Weighted clusters for the spin-1/2 Heisenberg model in a field on the body-centred tetragonal lattice, J = (1, 0.5), h = 3

Spins 1/2 sit on the infinite body-centred tetragonal lattice (square layers, each over the squares' centres of the last). Its 3D cell has one site (A), and A(0,0,1) is A shifted by (0,0,1) cells. Each cell's six bonds form two symmetry classes:
class 1, J₁ = 1: A–A(0,0,1), A–A(1,−1,0) (in a layer, making sheets)
class 2, J₂ = 0.5: A–A(1,0,0), A–A(0,1,0), A–A(1,0,1), A–A(0,1,1) (between layers, making a connected net)
H = Σ J Sᵢ·Sⱼ − h Σ Sᶻᵢ counts each bond once, with h = 3 and ħ = 1. Bound the ground-state energy per site, e.

Bounds are rounded outwards (lower ones down, upper ones up), and a tiny safety margin can shift even round values. Unless stated otherwise, gaps and percentages come from the printed numbers.

Let c₁, c₂ be the means of ⟨S·S⟩ over each class and m that of ⟨Sᶻ⟩ over the sites. Then e = 2c₁ + 2c₂ − 3m. Let each bond take the field 0.375 |J| from each end. One bond splits by its total Sᶻ, with levels −0.75, 0.25, −0.125, 0.625 in class 1; −0.375, 0.125, −0.0625, 0.3125 in class 2. Term by term, e ≥ −2 × 0.75 − 4 × 0.375 = −3.0000.

Any state bounds e from above. These repeat a unit along the given cell vectors, perhaps with commuting or disjoint gates on top, so that interval arithmetic can evaluate them on the infinite lattice.
optimized unit | repeated by | e ≤
two unentangled spins | (1,0,0) (1,−1,1) (0,1,1) | −0.875 + 10⁻⁶
two spins with 12 commuting gates exp(−iθSᶻSᶻ), one a bond, in local axes | (1,0,0) (1,−1,1) (0,1,1) | −0.9549
one 12-site cluster | (2,0,0) (1,−2,1) (0,2,2) | −0.9295
one 12-site cluster joined by three 4-site gates | (2,0,0) (1,−2,1) (0,2,2) | −0.9593

For Anderson's cluster bound, spread one cell's total couplings, 2 for c₁, 2 for c₂ and −3 for m, over the matching terms in a cluster, to make an operator W. Averaged over its symmetry copies, ⟨W⟩ = e in the ground state, so e ≥ λ for its lowest eigenvalue λ. The weights can be tuned, and other terms added with weights that cancel over equivalent places, since neither changes that average. These are six of 50 clusters tried with tuned weights, each the best trade-off of bound and simplicity in its size range, except V, picked as a weaker contrast:
I, a class-2 bond with three of its 18 neighbours: A, A(1,0,0), A(0,0,−1), A(0,1,0), A(1,−1,0)
II, a triangle with four of its 22 neighbours: A, A(1,0,0), A(0,1,0), A(0,0,−1), A(0,0,1), A(1,0,1), A(0,1,1)
III, A with eight of its twelve neighbours: A, A(0,0,−1), A(1,−1,0), A(−1,1,0), A(1,0,0), A(0,1,0), A(−1,0,−1), A(0,−1,−1), A(0,0,1)
IV, a class-1 bond with ten of its 18 neighbours: A, A(0,0,1), A(0,0,−1), A(0,0,2), A(−1,0,0), A(0,−1,0), A(1,0,1), A(0,1,1), A(1,−1,0), A(−1,1,0), A(1,−1,1), A(−1,1,1)
V, a class-1 square with eight of its 26 neighbours: A, A(0,0,1), A(1,−1,1), A(1,−1,0), A(1,0,0), A(−1,0,0), A(0,1,1), A(0,−1,1), A(0,−1,−1), A(1,−2,0), A(1,0,2), A(2,−1,1)
VI, a class-1 bond with ten of its 18 neighbours and two further sites: A, A(0,0,1), A(0,0,−1), A(0,0,2), A(0,0,−2), A(0,0,3), A(−1,0,0), A(0,−1,0), A(1,0,1), A(0,1,1), A(1,−1,0), A(−1,1,0), A(1,−1,1), A(−1,1,1)

The table has certified lower bounds on e, with the number of free weights in brackets. The gap is from a row's best bound to the best trial state's energy, relative to that energy's magnitude, 0.9593.
cluster | sites | bonds by class | equal weights | tuned weights | added pair terms | added three-site terms | gap | seconds
I | 5 | 3+5 | −1.5109 | −1.2966 (10) | −1.2904 (22) | −1.2784 (45) | 33% | 0.2
II | 7 | 6+8 | −1.2960 | −1.1697 (5) | −1.1603 (11) | −1.1498 (26) | 20% | 0.6
III | 9 | 6+12 | −1.5270 | −1.1189 (9) | −1.1099 (25) | −1.0994 (82) | 15% | 4
IV | 12 | 11+16 | −1.2978 | −1.0800 (8) | −1.0700 (26) | −1.0575 (100) | 10% | 19
V | 12 | 4+16 | −2.0089 | −1.2368 (1) | −1.2333 (3) | −1.2080 (7) | 26% | 4
VI | 14 | 13+16 | −1.2692 | −1.0786 (10) | −1.0666 (36) | not run | 11% | 15
On IV, tuned weights close 64% of the gap from −1.2978, added pair terms 3.0% and added three-site terms 3.7%. The 9 sites of III beat the 12 of V by 0.1086.

Number the sites of IV from 1 to 12. Each row's terms share its weight evenly.
for | terms | equal weight | mean in a ground state of that W | tuned weight
c₁ | 1–2 | 2/11 | −0.221 | 0.569
c₁ | 1–3, 2–4 | 4/11 | −0.232 | 0.297
c₁ | 1–9, 1–10, 2–11, 2–12 | 8/11 | −0.391 | 0.889
c₁ | 5–6, 7–8 | 4/11 | 0.235 | 0.127
c₁ | 9–11, 10–12 | 4/11 | −0.435 | 0.118
c₂ | 1–5, 1–6, 1–7, 1–8, 2–5, 2–6, 2–7, 2–8 | 1 | −0.115 | 1.617
c₂ | 5–10, 5–12, 6–9, 6–11, 7–9, 7–11, 8–10, 8–12 | 1 | 0.049 | 0.383
m | 1, 2 | −0.5 | −0.151 | −1.684
m | 3, 4 | −0.5 | 0.466 | −0.114
m | 5, 6, 7, 8 | −1 | 0.486 | −0.586
m | 9, 10, 11, 12 | −1 | 0.106 | −0.616
Equal weights let m be −0.151 on site 1 but 0.486 on the equivalent site 5. Tuning gives these two terms the weights −0.84 and −0.15, and both means become 0.194 in a mixture of the tuned W's lowest states. For total Sᶻ = 1, 2, 3, 4, 5, W's lowest levels are −1.0797, −1.0798, −1.0802, −1.0783, −0.9964, and no other sector goes below the least of them. With these rounded weights, interval Cholesky factorization proves W ≥ −1.0802, so e ≥ −1.0802. The table's −1.0800 comes from a separate certificate, with the weights tuned to seven decimals.

That optimum still tells apart operators that the lattice makes equivalent. Added terms equalize the sets (a), (b) and (c) in turn, each the best of up to four tried, using three of the 18 further free weights.
set | added terms | mean just before its turn | weight
(a) | SˣSˣ + SʸSʸ on 1–11, 1–12, 2–9, 2–10 | 0.160 | −0.165
(a) | SˣSˣ + SʸSʸ on 3–9, 3–10, 4–11, 4–12 | 0.214 | 0.165
(b) | SˣSˣ + SʸSʸ on 1–4, 2–3 | 0.122 | −0.152
(b) | SˣSˣ + SʸSʸ on 9–10, 11–12 | 0.194 | 0.152
(c) | Sᶻ₁Sᶻ₄, Sᶻ₂Sᶻ₃ | 0.044 | −0.048
(c) | Sᶻ₉Sᶻ₁₀, Sᶻ₁₁Sᶻ₁₂ | 0.058 | 0.048
The eleven earlier weights are now 0.564, 0.335, 0.882, 0.14, 0.079, 1.749, 0.251, −1.779, −0.123, −0.61, −0.488. With this rounding, W ≥ −1.0709, so e ≥ −1.0709, a gain of 0.0093. With unrounded weights, the three steps bring 34%, 62% and 4% of the gain. The table's −1.0700 comes from a separate certificate, with all 26 free weights tuned to seven decimals.

The best lower bound is the table's entry for IV with added three-site terms, whose certificate isn't printed. So −1.0575 ≤ e ≤ −0.9593, which is 0.0843 to 0.1825 below the unentangled state's −0.875. Diagonalizing 15 sites with periods (2,1,2) (2,−1,−1) (1,−2,1) gives an uncertified −0.8762, which the upper bound rules out for the infinite lattice.
uncertified mean | optimum of cluster IV | best trial state | difference × coefficient in e
c₁ | −0.2235 | −0.2014 | 0.0442
c₂ | −0.0153 | 0.0425 | 0.1156
m | 0.1933 | 0.2139 | −0.0618
The last column adds up to 0.0980, which differs from cluster IV's gap of 0.0982 owing to rounding.

Retuning cluster IV, without added terms, at other values of h gives these bounds, beside its uncertified means:
h | e ≥ | c₁ | c₂ | m
0 | −0.8019 | −0.34 | −0.06 | 0.00
1 | −0.8272 | −0.32 | −0.06 | 0.06
2 | −0.9224 | −0.29 | −0.04 | 0.13
4 | −1.3121 | −0.15 | 0.03 | 0.27
5 | −1.6148 | −0.02 | 0.09 | 0.35
7 | −2.5001 | 0.25 | 0.25 | 0.50
Used as a trial state at another h, the original ground state has energy e + (−m)(h − 3), which can't be below that row's bound. Since e ≤ −0.9593, h = 5 gives m ≤ (−1.6148 + 0.9593)/(−2) ≤ 0.328 and h = 1 gives m ≥ (−0.8272 + 0.9593)/2 ≥ 0.066.